A Lovász matrix for six Pauli strings on two qubits

Each site has a spin ½ with Pauli matrices X, Y, Z, and a string is a product of these. Enclose the lowest eigenvalue E₀ of
  (a) H = 4Z₁ + 3Y₁ + 3Z₂ − 2X₁X₂ + 4Z₁X₂ + 3Y₁Y₂
  (b) H = 2Z₁ + 4Y₁ + Z₂ + 3X₁X₂ − 2Z₁X₂ − 4Y₁Y₂
  (c) H = −2Z₁ + Y₁ + 3Z₂ − 3X₁X₂ + 3Z₁X₂ + 3Y₁Y₂

Bounds are rounded outwards (lower ones down, upper ones up). Percentages come from the rounded numbers as printed.

(a) These terms anticommute:
  Z₁ with Y₁, X₁X₂, Y₁Y₂
  Y₁ with X₁X₂, Z₁X₂
  Z₂ with X₁X₂, Z₁X₂, Y₁Y₂
  X₁X₂ with Z₁X₂
On any set of mutually anticommuting strings P, Σ⟨P⟩² ≤ 1, because the operator Σ⟨P⟩P has the mean Σ⟨P⟩² and squares to that same number. These inequalities can be added with weights. The weighted sets
  1 × {Z₁, Y₁, X₁X₂}
  1 × {Y₁, X₁X₂, Z₁X₂}
  2 × {Z₂, X₁X₂, Z₁X₂}
  2 × {Z₁, Y₁Y₂}
add up to 3⟨Z₁⟩² + 2⟨Y₁⟩² + 2⟨Z₂⟩² + 4⟨X₁X₂⟩² + 3⟨Z₁X₂⟩² + 2⟨Y₁Y₂⟩² ≤ 6. By Cauchy–Schwarz, with each squared coupling divided by its coefficient in that sum,
  ⟨H⟩² ≤ 6·(16/3 + 9/2 + 9/2 + 4/4 + 16/3 + 9/2) = 151,
so E₀ ≥ −√151 ≥ −12.2883.

The strings Z₁X₂, Z₂, Y₁Y₂, Z₁, Y₁ form an odd cycle in which only neighbours anticommute, so such sets need not be optimal. Write H = Σ hₖPₖ, in the order of H's terms. For a real symmetric N ⪰ 0, the operator Σ NₖₗPₖPₗ is a sum of squares, and the entries of anticommuting pairs drop out of it. With Nₖₗ = −2hₖhₗ for commuting pairs, take N =
  [36, 7, −24, 6, −32, 14]
  [7, 22, −18, −8, 4, −18]
  [−24, −18, 25, 2, 15, 4]
  [6, −8, 2, 6, −10, 12]
  [−32, 4, 15, −10, 35, −24]
  [14, −18, 4, 12, −24, 28]
It is positive semidefinite, since
  xᵀNx = (2/3)(3x₁ − 4x₂ + x₃ + 3x₄ − 5x₅ + 6x₆)² + (x₁ − x₂ − 2x₅ + 2x₆)² + (1/29)(29x₁ + 16x₂ − 26x₃ − 20x₅)² + (1/4089)(−26x₂ + 35x₃ + 47x₅)² + (9/329)(7x₂ − 4x₃)² + (2/7)x₃².
All cross terms cancel in 2H² + Σ NₖₗPₖPₗ = 2·63 + 152. So H² ≤ 139 and E₀ ≥ −√139 ≥ −11.7899.

For an upper bound, take the state (unnormalized, with Z = 1 on ↑):
  2|↑↑⟩ + (−1 + 2i)|↑↓⟩ + (3 − i)|↓↑⟩ + 7|↓↓⟩ on sites 1 and 2, with ⟨Y₁⟩ = −8/17, ⟨Z₁⟩ = −25/34, ⟨Z₂⟩ = −10/17, ⟨X₁X₂⟩ = 9/34, ⟨Y₁Y₂⟩ = −19/34, ⟨Z₁X₂⟩ = −23/34
This gives ⟨H⟩ = 4·(−25/34) + 3·(−8/17) + 3·(−10/17) − 2·(9/34) + 4·(−23/34) + 3·(−19/34) = −375/34 ≤ −11.0294.

Hence −11.7899 ≤ E₀ ≤ −11.0294, a gap of 6.9% of the trial energy's depth below the spectrum's mean (at 0). Numerically (uncertified) E₀ ≈ −11.0694, so the lower bound has 95% of the slack.

(b) The weighted sets
  3 × {Z₁, Y₁, X₁X₂}
  8 × {Y₁, X₁X₂, Z₁X₂}
  5 × {Z₁, Y₁Y₂}
  4 × {Z₂, Y₁Y₂}
add up to 8⟨Z₁⟩² + 11⟨Y₁⟩² + 4⟨Z₂⟩² + 11⟨X₁X₂⟩² + 8⟨Z₁X₂⟩² + 9⟨Y₁Y₂⟩² ≤ 20. By Cauchy–Schwarz,
  ⟨H⟩² ≤ 20·(4/8 + 16/11 + 1/4 + 9/11 + 4/8 + 16/9) = 10495/99,
so E₀ ≥ −10.2962.

With Nₖₗ = −2hₖhₗ for commuting pairs, take N =
  [8, −3, −4, −4, 8, −6]
  [−3, 26, −8, 19, −11, 32]
  [−4, −8, 6, −5, −1, −8]
  [−4, 19, −5, 15, −10, 24]
  [8, −11, −1, −10, 11, −16]
  [−6, 32, −8, 24, −16, 41]
It is positive semidefinite, since
  xᵀNx = (1/6)(−4x₁ − 8x₂ + 6x₃ − 5x₄ − x₅ − 8x₆)² + (1/48)(16x₁ − 25x₂ − 22x₄ + 22x₅ − 34x₆)² + (1/48)(7x₂ + 6x₄ − 6x₅ + 14x₆)² + (1/312)(19x₂ + 26x₆)² + (7/52)x₂².
All cross terms cancel in 2H² + Σ NₖₗPₖPₗ = 2·50 + 107. So H² ≤ 207/2 and E₀ ≥ −3√46/2 ≥ −10.1735.

For an upper bound, take the state:
  5|↑↑⟩ + (1 − 3i)|↑↓⟩ + (2 − 2i)|↓↑⟩ − 7|↓↓⟩ on sites 1 and 2, with ⟨Y₁⟩ = −31/46, ⟨Z₁⟩ = −11/46, ⟨Z₂⟩ = −13/46, ⟨X₁X₂⟩ = −27/46, ⟨Y₁Y₂⟩ = 43/46, ⟨Z₁X₂⟩ = 19/46
This gives ⟨H⟩ = 2·(−11/46) + 4·(−31/46) − 13/46 + 3·(−27/46) − 2·(19/46) − 4·(43/46) = −225/23 ≤ −9.7826.

Hence −10.1735 ≤ E₀ ≤ −9.7826, a gap of 4.0% of the trial energy's depth below the spectrum's mean (at 0). Numerically E₀ ≈ −9.8397, so the lower bound has 85% of the slack.

(c) The weighted sets
  1 × {Z₁, Y₁, X₁X₂}
  2 × {Y₁, X₁X₂, Z₁X₂}
  7 × {Z₂, X₁X₂, Z₁X₂}
  5 × {Z₁, Y₁Y₂}
  2 × {Z₂, Y₁Y₂}
add up to 6⟨Z₁⟩² + 3⟨Y₁⟩² + 9⟨Z₂⟩² + 10⟨X₁X₂⟩² + 9⟨Z₁X₂⟩² + 7⟨Y₁Y₂⟩² ≤ 17. By Cauchy–Schwarz,
  ⟨H⟩² ≤ 17·(4/6 + 1/3 + 9/9 + 9/10 + 9/9 + 9/7) = 6171/70,
so E₀ ≥ −9.3893.

With Nₖₗ = −3hₖhₗ for commuting pairs, take N =
  [21, −5, 18, −12, 18, −17]
  [−5, 9, −9, −7, 3, −9]
  [18, −9, 19, −4, 11, −6]
  [−12, −7, −4, 20, −20, 27]
  [18, 3, 11, −20, 23, −27]
  [−17, −9, −6, 27, −27, 37]
It is positive semidefinite, since
  xᵀNx = (1/9)(−5x₁ + 9x₂ − 9x₃ − 7x₄ + 3x₅ − 9x₆)² + (1/10)(13x₁ + 10x₃ − 11x₄ + 14x₅ − 15x₆)² + (1/22)(−5x₁ + 7x₄ − 6x₅ + 11x₆)² + (1/45540)(92x₁ + x₄ + 51x₅)² + (3/644)(7x₄ − 11x₅)² + (1/7)x₅².
All cross terms cancel in 3H² + Σ NₖₗPₖPₗ = 3·41 + 129. So H² ≤ 84 and E₀ ≥ −2√21 ≥ −9.1652.

For an upper bound, take the state:
  4|↑↑⟩ − 4|↑↓⟩ + |↓↑⟩ + 4|↓↓⟩ on sites 1 and 2, with ⟨Y₁⟩ = 0, ⟨Z₁⟩ = 15/49, ⟨Z₂⟩ = −15/49, ⟨X₁X₂⟩ = 24/49, ⟨Y₁Y₂⟩ = ⟨Z₁X₂⟩ = −40/49
This gives ⟨H⟩ = −2·(15/49) + 3·(−15/49) − 3·(24/49) + 3·(−40/49) + 3·(−40/49) = −387/49 ≤ −7.8979.

Hence −9.1652 ≤ E₀ ≤ −7.8979, a gap of 16% of the trial energy's depth below the spectrum's mean (at 0). Numerically E₀ ≈ −8.0623, so the lower bound has 87% of the slack.